Ground-space overlaps and the gap of a 4-state chain with a matrix-product ground state

On an infinite chain with the states |0⟩, |1⟩, |2⟩, |3⟩, Ω has amplitudes ⋯A(s₁)A(s₂)⋯, where
A(0) = [[1,−1], [2,0]]
A(1) = [[2,−2], [2,−1]]
A(2) = [[1,−2], [1,−2]]
A(3) = [[0,1], [−1,0]]
In H = Σhᵢ, each h projects 2 adjacent sites on the kernel of their density matrix in Ω. Bound the bulk gap Δ.

All bounds are rounded outwards (lower ones down, upper ones up). Percentages come from the printed bounds.

The entries of A(s₁)A(s₂) give the 2-site states that occur in Ω:
(1,1): −|00⟩ + |03⟩ − 2|10⟩ + 2|13⟩ − 3|20⟩ − 2|21⟩ − |22⟩ + 2|23⟩ + 2|30⟩ + 2|31⟩ + |32⟩ − |33⟩
(1,2): −|00⟩ − |01⟩ + |03⟩ − 2|10⟩ − 2|11⟩ + 2|13⟩ − |20⟩ + 2|22⟩ + |23⟩ − |31⟩ − 2|32⟩
(2,1): 2|00⟩ + 4|01⟩ + 2|02⟩ + 2|11⟩ + |12⟩ + |13⟩ − 3|20⟩ − 2|21⟩ − |22⟩ + 2|23⟩ − |30⟩ − 2|31⟩ − |32⟩
(2,2): −2|00⟩ − 4|01⟩ − 4|02⟩ + 2|03⟩ − 2|10⟩ − 3|11⟩ − 2|12⟩ + 2|13⟩ − |20⟩ + 2|22⟩ + |23⟩ + |30⟩ + 2|31⟩ + 2|32⟩ − |33⟩
They span 4 of 16 dimensions. Products of length 1 span all 2×2 matrices and 2 sites have exactly 4 zero-energy states. So on any longer stretch those differ only by their end indices, and Ω is the infinite chain's only one.

Lower bounds. Let εₘ be the least nonzero level of m consecutive terms with open ends. Terms more than 1 apart commute, so their products are ≥ 0, and ‖h‖ ≤ 1. Squaring the block and adding its translates, as Knabe did, then gives Δ ≥ (mεₘ − 1)/(m − 1), which no length below makes positive. A semidefinite program also looks for a γ for which H² − γH splits into positive m-term pieces and positive distant products, so Δ ≥ γ.
m | largest matrix | εₘ ≥ | unknowns in the program | γ | seconds
2 | 64 | 0.0795 | 78 | fails (≈ −0.13) | 0.07
3 | 256 | 0.0692 | 1830 | fails (≈ −0.0039) | 5
4 | 1024 | 0.0473 | – | not run | 1

The transfer map E(X) = ΣA(s)XA(s)ᵀ is [[6,−7,−7,10], [7,−4,−9,6], [7,−9,−4,6], [10,−4,−4,5]] on X₁₁,X₁₂,X₂₁,X₂₂. From (x − 5)(x − 9)(x² + 11x + 32) = 0 its top eigenvalue is λ = 9, with left eigenvector L = [[2,−1], [−1,2]] and right R = [[34,22], [22,41]]. The next in modulus is 5.657e^(±0.92πi), so the correlation length is 2.15.

Inner products of n-site ground states are entries of Eⁿ:
E²: [[38,9,9,26], [11,24,−1,22], [11,−1,24,22], [54,−38,−38,77]]
E³: [[614,−487,−487,618], [447,−252,−377,358], [447,−377,−252,358], [562,−192,−192,469]]
E⁴: [[3046,−439,−439,3386], [1859,−160,−785,2486], [1859,−785,−160,2486], [5374,−3314,−3314,5661]]
E⁵: [[45990,−29159,−29159,42122], [29399,−15252,−18377,25350], [29399,−18377,−15252,25350], [42458,−17180,−17180,42277]]
They fix δ = ‖G_XY G_YZ − G_XYZ‖, where G projects on the zero-energy states of adjacent stretches X, Y, Z. Following Fannes, Nachtergaele and Werner, cover the chain by blocks XY of m terms, s = |X| = |Z| sites apart. Each is at least εₘ(1 − G), and those projectors add up to an operator with gap at least 1 − 2δ. Averaging over the s placements gives Δ ≥ (s/m)εₘ(1 − 2δ):
2+1+2 sites: δ ≤ 0.912, no bound
2+2+2 sites: δ ≤ 0.584, no bound
3+2+3 sites: δ ≤ 0.638, no bound
Longer blocks need no diagonalization, as H_XYZ ≥ (H_XY + H_YZ)/2 has at least (1 − δ)/2 times the gap of its parts. On 2+3+2 sites δ ≤ 0.461, so ε₆ ≥ 0.0127. On 3+4+3 sites δ ≤ 0.356, so ε₉ ≥ 0.00408. Then 5+5+5 sites have δ ≤ 0.257, so Δ ≥ (5/9)·0.00408·0.486 ≥ 0.00110.
Nachtergaele's martingale method instead sorts an excitation by the leftmost site Z at which it leaves the ground space. If YZ has n sites and m terms, X is infinite and δ√n < 1, then Δ ≥ εₘ(1 − δ√n)²/m:
∞+2+1 sites: δ ≤ 0.607, δ√3 ≤ 1.052, no bound
∞+3+1 sites: δ ≤ 0.479, δ√4 ≤ 0.958, Δ ≥ 0.0692·0.042²/3 ≥ 0.0000406
∞+4+1 sites: δ ≤ 0.333, δ√5 ≤ 0.745, Δ ≥ 0.0473·0.255²/4 ≥ 0.000768

One site has density matrix [[286,217,30,−206], [217,254,140,−147], [30,140,220,−50], [−206,−147,−50,194]]/954. A single mode Σₓe^(ikx)(Oₓ − ⟨O⟩)Ω is orthogonal to Ω, so Δ is at most its energy f/S, where f and S are the Fourier sums over all x of ⟨O₀†HOₓ⟩ and of the connected Cₓ = ⟨O₀†Oₓ⟩. Cₓ and S come from unrounded values. The 9 best distinct bounds from the |s⟩⟨t|, with k the best multiple of π/2 or π/3 for each O:
O | ⟨O⟩ | C₀, C₁, C₂ | f | k | S | Δ ≤
|0⟩⟨0| | 143/477 | 0.210, −0.0365, 0.0247 | 0.289 + 0.00224 cos k | π | 0.402 | 0.714
|0⟩⟨2| | 5/159 | 645/2809, 0.0200, 0.0101 | 0.2690 + 0.01925 cos k | 0 | 0.3197 | 0.902
|0⟩⟨3| | −103/477 | 0.157, −0.0228, 0.0214 | 0.1976 + 0.003171 cos k | π | 0.3127 | 0.622
|1⟩⟨2| | 70/477 | 0.209, −0.0192, 0.0346 | 0.2318 + 0.003772 cos k | π | 0.3807 | 0.599
|2⟩⟨0| | 5/159 | 0.299, 0.0200, 0.0101 | 0.316 + 0.0176 cos k | 0 | 0.389 | 0.858
|2⟩⟨1| | 70/477 | 0.245, −0.0192, 0.0346 | 0.192 − 0.00934 cos k | π | 0.416 | 0.484
|2⟩⟨2| | 110/477 | 0.177, −0.0276, 0.0322 | 0.1375 + 0.02615 cos k | π | 0.4795 | 0.233
|3⟩⟨0| | −103/477 | 0.253, −0.0228, 0.0214 | 0.3107 + 0.02705 cos k | π | 0.4091 | 0.694
|3⟩⟨3| | 97/477 | 0.162, −0.0290, 0.0215 | 0.1934 + 0.01147 cos k | π | 0.3358 | 0.542
Optimizing a plane wave of one tensor that replaces the A's on 1, 2, 3, 4 sites (12, 48, 192, 768 parameters, 5 s) gives Δ ≤ 0.0166, 0.0141, 0.0139, 0.0139 at k = π.

So 0.00110 ≤ Δ ≤ 0.0139, a width of 92% of the upper bound. Overlapping blocks reach 7.9% of the upper bound, and the martingale method 5.5%.